Certified bond orders and spin correlations of tetravinylethylene in the Hubbard model

The molecule is C₁₀H₁₂, with the SMILES C=CC(C=C)=C(C=C)C=C. Its 10 carbons, numbered in that order, have one π orbital each, and the nine bonds are 1–2–3–4–5, 6–7–8, 9–10, 3–6 and 6–9. The Hamiltonian is H = −t Σ hᵢⱼ + U Σ nᵢ↑nᵢ↓, where hᵢⱼ = Σσ (c†ᵢσ cⱼσ + h.c.) hops along a bond. Here t = 1 and U = 2, so energies are in units of t.

Consider the lowest state of this finite lattice model with 10 π electrons and total spin S = Sᶻ = 0, or the equal mixture if there are several. We bound its expectation values of nine local operators X, such as h₁₂, n₁↑n₁↓ and S₁·S₂. A bond's order is ⟨hᵢⱼ⟩/2.

Bounds are rounded outwards (lower ones down, upper ones up). Ratios and percentages come from the printed numbers.

The Hückel levels are ±2.170, ±1.481, ±1 (twice) and ±0.311, so 10 free electrons close a shell below a gap of 0.622. Atom by atom, the frontier orbitals are (0.41, 0.13, −0.37, 0.13, 0.41, −0.37, 0.13, 0.41, 0.13, 0.41) at −0.311 and (0.41, −0.13, −0.37, −0.13, 0.41, 0.37, 0.13, −0.41, 0.13, −0.41) at 0.311. A Lanczos vector of spin 0 over 63,504 determinants shows that the lowest singlet has ⟨H⟩ ≤ −7.8341, against −7.0394 for the best determinant found, a correlation energy of 0.7947. So that singlet's ⟨X⟩ lies between the least and greatest values over all moments that obey its ceiling on ⟨H⟩, make ⟨A†B⟩ a positive semidefinite matrix, and have ⟨A†Z⟩ = 0 for Z = Σnᵢ − 10 and the total Sᶻ and S⁺. They are also invariant under spin rotations, particle–hole conjugation and the eight permutations of the atoms that preserve H. A and B run over 1, cᵢσ, nᵢ, nᵢ↑nᵢ↓, cᵢ↑cᵢ↓ and the spins Sᵢ and the families below, together with adjoints, spin-rotated images and i ↔ j.

level | added | moments | ⟨H⟩ ≥ | room under the ceiling | room/correlation energy | seconds for all X
1 | nᵢ↓cᵢ↑ on the 10 atoms | 73 | −8.2305 | 0.3964 | 50% | 1
2 | Sᶻᵢcⱼ↑ + S⁻ᵢcⱼ↓ on the 9 bonds; Sᶻᵢcₖ↑ + S⁻ᵢcₖ↓ on the 10 pairs i, k two bonds apart | 189 | −7.9169 | 0.0828 | 10% | 1.9
3 | nᵢcⱼ↑ on the 9 bonds; c†ᵢσ cⱼσ′ and cᵢσ cⱼσ′ on the 9 bonds; c†ⱼ↓cᵢ↑cᵢ↓ on the 9 bonds; the spin-½ parts of c†cc, one factor per atom, on the 10 connected triples | 719 | −7.8500 | 0.0159 | 2.0% | 15
4 | stationarity conditions, ⟨[H, A†B]⟩ = 0, true of any eigenstate, for A and B of the form cᵢ↑ or nᵢ↓cᵢ↑ | 719 | −7.8487 | 0.0146 | 1.8% | 16

Each end of each interval on ⟨X⟩ has its own verified certificate.

X | free electrons | level 1 | level 2 | level 3 | level 4 | symmetry-averaged trial state
h₁₂ | 1.758 | [1.14, 1.82] | [1.39, 1.72] | [1.521, 1.662] | [1.571, 1.628] | 1.610
h₂₃ | 0.905 | [0.56, 1.26] | [0.69, 1.07] | [0.776, 0.939] | [0.820, 0.887] | 0.846
h₃₆ | 1.270 | [0.16, 1.64] | [0.82, 1.48] | [1.061, 1.345] | [1.131, 1.278] | 1.224
h₁₂ − h₂₃ | 0.853 | [−0.05, 1.20] | [0.36, 0.99] | [0.596, 0.872] | [0.685, 0.806] | 0.764
n₁↑n₁↓ | 0.250 | [0.052, 0.195] | [0.102, 0.171] | [0.1235, 0.1544] | [0.1351, 0.1444] | 0.1415
n₃↑n₃↓ | 0.250 | [0.06, 0.29] | [0.133, 0.226] | [0.1637, 0.2048] | [0.1763, 0.1943] | 0.1860
S₁·S₂ | −0.290 | [−0.64, 0.64] | [−0.486, −0.347] | [−0.4581, −0.3991] | [−0.4399, −0.4189] | −0.4319
S₁·S₃ | 0.000 | [−0.64, 0.64] | [−0.016, 0.107] | [0.025, 0.071] | [0.030, 0.064] | 0.044
S₂·S₃ | −0.077 | [−0.62, 0.62] | [−0.208, −0.063] | [−0.150, −0.089] | [−0.135, −0.098] | −0.111

Level 1 proves that the interaction lowers ⟨n₁↑n₁↓⟩. Level 2 proves that bond 1–2 has a higher order than 2–3, that the interaction lowers ⟨S₁·S₂⟩ and that the interaction lowers ⟨n₃↑n₃↓⟩. Level 3 proves that the spins on atoms 1 and 3 are ferromagnetically correlated. Subtracting level 4's intervals of h₁₂ and h₂₃ would give [0.684, 0.808], 1.02 times as wide as bounding the difference itself. Stationarity narrows the intervals by 26% for S₁·S₃ up to 70% for n₁↑n₁↓.

A worse trial state raises the ceiling. At level 3 the interval for h₂₃ then grows like this:

ceiling raised by | room | interval | width/√room
0 | 0.0159 | [0.776, 0.939] | 1.3
0.02 | 0.0359 | [0.734, 0.978] | 1.3
0.05 | 0.0659 | [0.689, 1.018] | 1.3
0.2 | 0.2159 | [0.549, 1.136] | 1.3

From the first row to the third, the width goes as the room to the power 0.49, near the ½ expected if the least energy at fixed ⟨X⟩ is quadratic in ⟨X⟩.